Anticommuting sets for a multi-spin Ising model in a transverse field on a graph of five sites and seven bonds

Each site has a spin ½ with Pauli matrices X, Y, Z, and a string is a product of these. Enclose the lowest eigenvalue E₀ of
  (a) H = Z₁Z₂Z₃Z₅ + Z₁Z₂Z₄Z₅ + Z₁Z₃Z₄ + Z₃Z₄Z₅ − X₁ − X₂ − 4X₃ − 4X₄ − 4X₅
  (b) H = −Z₁Z₂Z₃Z₅ − Z₁Z₂Z₄Z₅ − 2Z₁Z₃Z₄ − 2Z₃Z₄Z₅ − 2X₁ − 4X₂ − 4X₃ − 2X₄ − 2X₅

Bounds are rounded outwards (lower ones down, upper ones up). Percentages come from the rounded numbers as printed.

(a) Giving each term its own lowest eigenvalue, E₀ ≥ −18. These terms anticommute:
  Z₁Z₂Z₃Z₅ with X₁, X₂, X₃, X₅
  Z₁Z₂Z₄Z₅ with X₁, X₂, X₄, X₅
  Z₁Z₃Z₄ with X₁, X₃, X₄
  Z₃Z₄Z₅ with X₃, X₄, X₅
A sum Σ aP of mutually anticommuting strings squares to Σ a², so it is at least −√(Σ a²). Splitting the terms into such groups,
  −X₂ + Z₁Z₂Z₃Z₅ ≥ −√(1 + 1) = −√2
  −4X₃ + Z₁Z₃Z₄ ≥ −√(16 + 1) = −√17
  −4X₄ + Z₃Z₄Z₅ ≥ −√(16 + 1) = −√17
  −4X₅ + Z₁Z₂Z₄Z₅ ≥ −√(16 + 1) = −√17
  −X₁ ≥ −1
and E₀ ≥ −1 − √2 − 3√17 ≥ −14.7836.

Putting a = ⟨P⟩ gives Σ⟨P⟩² ≤ 1 on any such set. These inequalities can be added with weights, even where the sets overlap. The weighted sets
  7 × {Z₁Z₃Z₄, X₃}
  7 × {Z₁Z₂Z₃Z₅, X₅}
  2 × {Z₁Z₂Z₄Z₅, X₁}
  2 × {Z₁Z₂Z₄Z₅, X₂}
  2 × {Z₁Z₂Z₄Z₅, X₄}
  1 × {Z₁Z₂Z₄Z₅, X₅}
  1 × {Z₃Z₄Z₅, X₃}
  6 × {Z₃Z₄Z₅, X₄}
add up to 7⟨Z₁Z₂Z₃Z₅⟩² + 7⟨Z₁Z₂Z₄Z₅⟩² + 7⟨Z₁Z₃Z₄⟩² + 7⟨Z₃Z₄Z₅⟩² + 2⟨X₁⟩² + 2⟨X₂⟩² + 8⟨X₃⟩² + 8⟨X₄⟩² + 8⟨X₅⟩² ≤ 28. By Cauchy–Schwarz, with each squared coupling divided by its coefficient in that sum,
  ⟨H⟩² ≤ 28·(1/7 + 1/7 + 1/7 + 1/7 + 1/2 + 1/2 + 16/8 + 16/8 + 16/8) = 212,
so E₀ ≥ −2√53 ≥ −14.5603.

For an upper bound, take the state with X₁ = X₂ = X₃ = X₄ = X₅ = 1. Only products of the fixed strings have nonzero means, so ⟨Z₁Z₂Z₃Z₅⟩ = ⟨Z₁Z₂Z₄Z₅⟩ = ⟨Z₁Z₃Z₄⟩ = ⟨Z₃Z₄Z₅⟩ = 0. This gives ⟨H⟩ = −1 − 1 − 4 − 4 − 4 = −14.

Hence −14.5603 ≤ E₀ ≤ −14, a gap of 4.0% of the trial energy's depth below the spectrum's mean (at 0). Numerically (uncertified) E₀ ≈ −14.1998, so the lower bound has 64% of the slack. In the numerical ground state the sets have Σ⟨P⟩² ≈ 0.98, 0.98, 0.98, 0.99, 0.98, 0.98, 0.98, 0.98. Equality in the bound would need, among other things, ⟨Z₃Z₄Z₅⟩ ≈ −0.27, ⟨Z₁Z₂Z₃Z₅⟩ ≈ −0.27 and ⟨Z₁Z₂Z₄Z₅⟩ ≈ −0.27, where that state has −0.09, −0.10 and −0.10.

(b) Term by term, E₀ ≥ −20. Grouping the terms,
  −4X₂ − Z₁Z₂Z₃Z₅ ≥ −√(16 + 1) = −√17
  −4X₃ − 2Z₁Z₃Z₄ ≥ −√(16 + 4) = −2√5
  −2X₄ − 2Z₃Z₄Z₅ ≥ −√(4 + 4) = −2√2
  −2X₅ − Z₁Z₂Z₄Z₅ ≥ −√(4 + 1) = −√5
  −2X₁ ≥ −2
and E₀ ≥ −2 − 2√2 − 3√5 − √17 ≥ −15.6598.

The weighted sets
  2 × {Z₁Z₃Z₄, X₁}
  5 × {Z₁Z₃Z₄, X₃}
  4 × {Z₁Z₂Z₃Z₅, X₂}
  1 × {Z₁Z₂Z₄Z₅, X₁}
  2 × {Z₁Z₂Z₄Z₅, X₂}
  1 × {Z₃Z₄Z₅, X₃}
  3 × {Z₃Z₄Z₅, X₄}
  3 × {Z₃Z₄Z₅, X₅}
add up to 4⟨Z₁Z₂Z₃Z₅⟩² + 3⟨Z₁Z₂Z₄Z₅⟩² + 7⟨Z₁Z₃Z₄⟩² + 7⟨Z₃Z₄Z₅⟩² + 3⟨X₁⟩² + 6⟨X₂⟩² + 6⟨X₃⟩² + 3⟨X₄⟩² + 3⟨X₅⟩² ≤ 21. By Cauchy–Schwarz,
  ⟨H⟩² ≤ 21·(1/4 + 1/3 + 4/7 + 4/7 + 4/3 + 16/6 + 16/6 + 4/3 + 4/3) = 929/4,
so E₀ ≥ −√929/2 ≥ −15.2398.

For an upper bound, start from the state with X₁ = X₂ = X₃ = X₄ = X₅ = 1. With c = cos θ and s = sin θ, U = exp(iθG/2) has U†PU = cP + i·sPG if P anticommutes with G. Apply U in turn for
  G = Y₁Z₃Z₄, c₁ = 24/25, s₁ = 7/25
  G = Z₃Z₄Y₅, c₂ = 24/25, s₂ = 7/25
Only products of the fixed strings have nonzero means in the starting state, so ⟨Z₁Z₂Z₃Z₅⟩ = ⟨Z₁Z₂Z₄Z₅⟩ = 0, ⟨Z₁Z₃Z₄⟩ = s₁ = 7/25, ⟨Z₃Z₄Z₅⟩ = s₂ = 7/25, ⟨X₁⟩ = c₁ = 24/25, ⟨X₂⟩ = 1, ⟨X₃⟩ = ⟨X₄⟩ = c₁c₂ = 576/625, ⟨X₅⟩ = c₂ = 24/25. This gives ⟨H⟩ = −2·(7/25) − 2·(7/25) − 2·(24/25) − 4 − 4·(576/625) − 2·(576/625) − 2·(24/25) = −14.4896.

Hence −15.2398 ≤ E₀ ≤ −14.4896, a gap of 5.2% of the trial energy's depth below the spectrum's mean (at 0). Numerically E₀ ≈ −14.6131, so the lower bound has 84% of the slack. In the ground state the sets have Σ⟨P⟩² ≈ 0.98, 0.94, 0.99, 0.92, 0.99, 0.94, 0.93, 0.98. Equality in the bound would need, among other things, ⟨Z₁Z₂Z₄Z₅⟩ ≈ 0.46, ⟨Z₁Z₃Z₄⟩ ≈ 0.39 and ⟨Z₃Z₄Z₅⟩ ≈ 0.39, where that state has 0.11, 0.27 and 0.27.